The muonic molecule pdμ with rounded masses: bounding the mean inverse distance between particles 1 and 2 from both sides by a moment bootstrap

Particles 1, 2 and 3 move with masses 9, 18 and 1 and charges 1, 1 and −1, and their centre of mass is at rest. The distances of 1 and 2 from 3 are a and b, and from each other u. Throughout, ∇² stands for Σ∇ᵢ²/mᵢ and ∇f·∇g for Σ∇ᵢf·∇ᵢg/mᵢ, summed over the moving particles. E is the ground-state energy. In units with ħ = 1, in which the Coulomb energy of unit charges at unit distance is 1,
  H = −∇²/2 + V, with V = −1/a − 1/b + 1/u.
Take it as known from a trial state that E ≤ −0.51341. The trial state's other means are not bounds, however. The task is to bound the mean inverse distance between particles 1 and 2 in the exact state, without a basis set.

The configurations are |a − b| ≤ u ≤ a + b. The cosines of the triangle's angles at 1, 2 and 3 are c₁ = (a² + u² − b²)/(2au), c₂ = (b² + u² − a²)/(2bu) and c = (a² + b² − u²)/(2ab). The lowest state is unique and has no nodes, so it is a function of a, b and u. With Δ = ∇²,
  |∇a|² = 10/9, |∇b|² = 19/18, |∇u|² = 1/6, ∇a·∇b = c, ∇a·∇u = c₁/9, ∇b·∇u = c₂/18, Δa = 20/(9a), Δb = 19/(9b), Δu = 1/(3u).
The quantity to bound is the mean of O = 1/u. In the trial state, which comes from a large variational calculation, this mean is about 0.370 (computed).

Let ψ be the lowest state, ⟨X⟩ the mean of X with weight |ψ|², and g = ∇ ln ψ. For any function f, ⟨f(H − E)⟩ = 0, which after integrating by parts reads
  ⟨f|g|²/2 + f(V − E) − Δf/4⟩ = 0.
For any vector field Y, integrating by parts gives
  ⟨Y·g + div Y/2⟩ = 0,
where div(h∇v) = ∇h·∇v + hΔv. Here Y and ∇f must stay bounded near the charges, have no jumps, and grow at most like a power, so that no boundary term is left. The bootstrap keeps a few of these identities, forgets that they come from a wave function, and allows any probability distribution of the configuration and of g that satisfies them. The bound is the most extreme mean of any allowed distribution. An identity that this distribution already satisfies can't improve it alone. One that it violates may not either, if other distributions tie with it. To prove a bound, add the identities with multipliers, so that f and Y become sums, and κ multiplies the virial theorem, ⟨|g|²/2 − V′/2⟩ = 0, where V′ is the derivative of V with respect to a dilation, which multiplies each term by its degree in length. Completing the square in g gives
  ⟨f(V − E) − κV′/2 − Δf/4 + div Y/2 − |Y|²/(2(f + κ))⟩ ≤ 0, provided that f ≥ 0 and f + κ ≥ 0.
As f ≥ 0, this stays true with E raised to −0.51341. Call the function in these brackets U. Then if O + U ≥ C everywhere, ⟨O⟩ ≥ C, and if O − U ≤ C everywhere, ⟨O⟩ ≤ C. “Proved” means that this was verified rigorously for all configurations by Bernstein subdivision. Proved bounds are rounded outwards. Limits are for ε → 0⁺, and a vanishing probability can still add to a mean that is large there. The distributions are rounded, so they meet even the kept identities only to within about 3% of their terms.

Each round scans a list of 26 simple identities for single additions, taking each f with its matching Y. It also looks for groups, by adding all the identities up to some degree and, if they gain, dropping the least useful in turn. It sets aside additions that gain too little, are numerically doubtful, or would bring more than 8 new identities or 18 in all. Of the rest it keeps the one with the largest estimate of ln(old gap/new gap)/(n + 1), even if another has a better bound. Here n is the number of identities added, and the gap is to the trial state's mean of O. Any other additions shown are picked afterwards, and only if their bounds are worse and don't nearly tie. The tests on the distributions also come afterwards, and play no part in the choice.

First the lower bound. Start with (1), (2) and (3):
  (1) f = 1: ⟨|g|²⟩/2 − ⟨1/a⟩ − ⟨1/b⟩ + ⟨1/u⟩ − E = 0.
  (2) Y = ∇a: ⟨∇a·g⟩ + 10⟨1/a⟩/9 = 0.
  (3) Y = ∇b: ⟨∇b·g⟩ + 19⟨1/b⟩/18 = 0.
These alone give nothing beyond the range of O itself (computed).

Round 1. Some of the candidate identities:
  (4) The virial theorem, from ⟨[H, G]⟩ = 0 for the generator G of dilations: ⟨|g|²⟩/2 − ⟨1/a⟩/2 − ⟨1/b⟩/2 + ⟨1/u⟩/2 = 0.
  (5) Y = ∇u: ⟨∇u·g⟩ + ⟨1/u⟩/6 = 0.
  (6) f = b: ⟨b|g|²⟩/2 − 19⟨1/b⟩/36 − 1 − ⟨b/a⟩ + ⟨b/u⟩ − E⟨b⟩ = 0.
  (7) Y = b∇a: ⟨b∇a·g⟩ + 10⟨b/a⟩/9 + ⟨c⟩/2 = 0.
  (8) Y = a∇a: ⟨a∇a·g⟩ + 5/3 = 0.
  (9) f = a²: ⟨a²|g|²⟩/2 − 5/3 − ⟨a²/b⟩ + ⟨a²/u⟩ − ⟨a⟩ − E⟨a²⟩ = 0.
  (10) Y = a²∇b: ⟨a²∇b·g⟩ + 19⟨a²/b⟩/18 + ⟨ac⟩ = 0.
Adding identities to those kept so far would give (computed):
  (4): no gain (meaning under about 1% of what is left to gain)
  (5): no gain
  (6), (7), (8), (9) and (10): ⟨O⟩ ≥ 0.13
Keep (6), (7), (8), (9) and (10). Leaving one of them out would give, for example (computed):
  (6), (7), (9) and (10) alone: ⟨O⟩ ≥ 0.08
With f = 0.004 + 0.122b + 0.041a² and Y = (0.004 + 0.046a + 0.11b)∇a + (0.074 + 0.04a²)∇b, ⟨O⟩ ≥ 0.12 is proved.
One more round was tried, but did not end in a better proved bound.

Now the upper bound. Start with (1), (2) and (3).
With f = 1 and Y = 0.9∇a + 0.95∇b, ⟨O⟩ ≤ 1.27 is proved.
The allowed distribution with the largest ⟨O⟩ is about this one (computed), which no wave function has:
  probability 1 at a = 2, b = 4, u = 2 (in line on the same side of 3), with g = −0.9∇a − 0.95∇b
  probability 1.5ε at a = 2 + ε, b = ε, u = 2 (particle 2 at 3, in line on the same side of 3), with g = −0.9∇a − 0.95∇b
  probability 1.3ε at a = ε, b = 2 + ε, u = 2 (particle 1 at 3, in line on the same side of 3), with g = −0.9∇a − 0.95∇b
  probability 0.76ε at a = 2 + ε, b = 2, u = ε (particles 1 and 2 together), with g = −0.9∇a − 0.95∇b

Round 1. Some of the candidate identities, tested on this distribution with E = −0.51341:
  (4) as above.
    Here the left side is 1.78 − 0.90 − 0.88 + 0.63 ≈ 0.63.
  (5) as above.
    Here the left side is 0.047 + 0.210 ≈ 0.257.
Adding identities to those kept so far would give (computed):
  (4): ⟨O⟩ ≤ 0.88
  (5): ⟨O⟩ ≤ 1.19
Keep (4). With f = 0, Y = 0.9∇a + 0.95∇b and κ = 2, ⟨O⟩ ≤ 0.9 is proved.

Round 2. Some of the candidate identities:
  (11) f = u: ⟨u|g|²⟩/2 − ⟨1/u⟩/12 + 1 − ⟨u/a⟩ − ⟨u/b⟩ − E⟨u⟩ = 0.
  (12) Y = u∇a: ⟨u∇a·g⟩ + 10⟨u/a⟩/9 + ⟨c₁⟩/18 = 0.
  (13) Y = u∇b: ⟨u∇b·g⟩ + 19⟨u/b⟩/18 + ⟨c₂⟩/36 = 0.
  (14) Y = b∇b: ⟨b∇b·g⟩ + 19/12 = 0.
  (15) f = a: ⟨a|g|²⟩/2 − 5⟨1/a⟩/9 − 1 − ⟨a/b⟩ + ⟨a/u⟩ − E⟨a⟩ = 0.
  (16) Y = a∇b: ⟨a∇b·g⟩ + 19⟨a/b⟩/18 + ⟨c⟩/2 = 0.
  (17) Y = a²∇a: ⟨a²∇a·g⟩ + 20⟨a⟩/9 = 0.
Adding identities to those kept so far would give (computed):
  (7), (8), (11), (12), (13), (14), (15) and (16): ⟨O⟩ ≤ 0.70
  (9), (10) and (17): no gain
  (6), (7) and (14): no gain
  (11), (12) and (13): no gain
Keep (7), (8), (11), (12), (13), (14), (15) and (16). Leaving one of them out would give, for example (computed):
  (7), (8), (11), (12), (13), (14) and (15) alone: no gain
  (7), (11), (12), (13), (14), (15) and (16) alone: ⟨O⟩ ≤ 0.83
With f = 0.31 + 0.62u, Y = (1 − 0.3a + 0.3b + 0.28u)∇a + (1.07 + 0.3a − 0.3b + 0.29u)∇b and κ = 1.5, ⟨O⟩ ≤ 0.71 is proved.

Round 3. Some of the candidate identities:
  (18) f = ab: ⟨ab|g|²⟩/2 − 19⟨a/b⟩/36 − 5⟨b/a⟩/9 − ⟨a⟩ + ⟨ab/u⟩ − ⟨b⟩ − ⟨c⟩/2 − E⟨ab⟩ = 0.
  (19) Y = ab∇a: ⟨ab∇a·g⟩ + 5⟨b⟩/3 + ⟨ac⟩/2 = 0.
  (20) Y = ab∇b: ⟨ab∇b·g⟩ + 19⟨a⟩/12 + ⟨bc⟩/2 = 0.
  (21) Y = u∇u: ⟨u∇u·g⟩ + 1/4 = 0.
  (22) f = bu: ⟨bu|g|²⟩/2 − ⟨b/u⟩/12 − 19⟨u/b⟩/36 − ⟨bu/a⟩ + ⟨b⟩ − ⟨u⟩ − ⟨c₂⟩/36 − E⟨bu⟩ = 0.
  (23) Y = bu∇a: ⟨bu∇a·g⟩ + 10⟨bu/a⟩/9 + ⟨bc₁⟩/18 + ⟨uc⟩/2 = 0.
Adding identities to those kept so far would give (computed):
  (6): no gain
  (18), (19) and (20): ⟨O⟩ ≤ 0.67
  (9), (10), (21), (22) and (23): ⟨O⟩ ≤ 0.54
  (5): ⟨O⟩ ≤ 0.64
Keep (9), (10), (21), (22) and (23). Leaving one of them out would give, for example (computed):
  (9), (10), (22) and (23) alone: ⟨O⟩ ≤ 0.62
With f = 0.2686 + 0.07a + 0.22u + 0.092a² + 0.073bu, Y = (0.983 + 0.02a + 0.167b + 0.008u + 0.07bu)∇a + (0.965 + 0.3a − 0.1b + 0.042u + 0.09a²)∇b + 0.6u∇u and κ = 1.5, ⟨O⟩ ≤ 0.544 is proved.
One more round was tried, but did not end in a better proved bound.

Together, 0.12 ≤ ⟨O⟩ ≤ 0.544.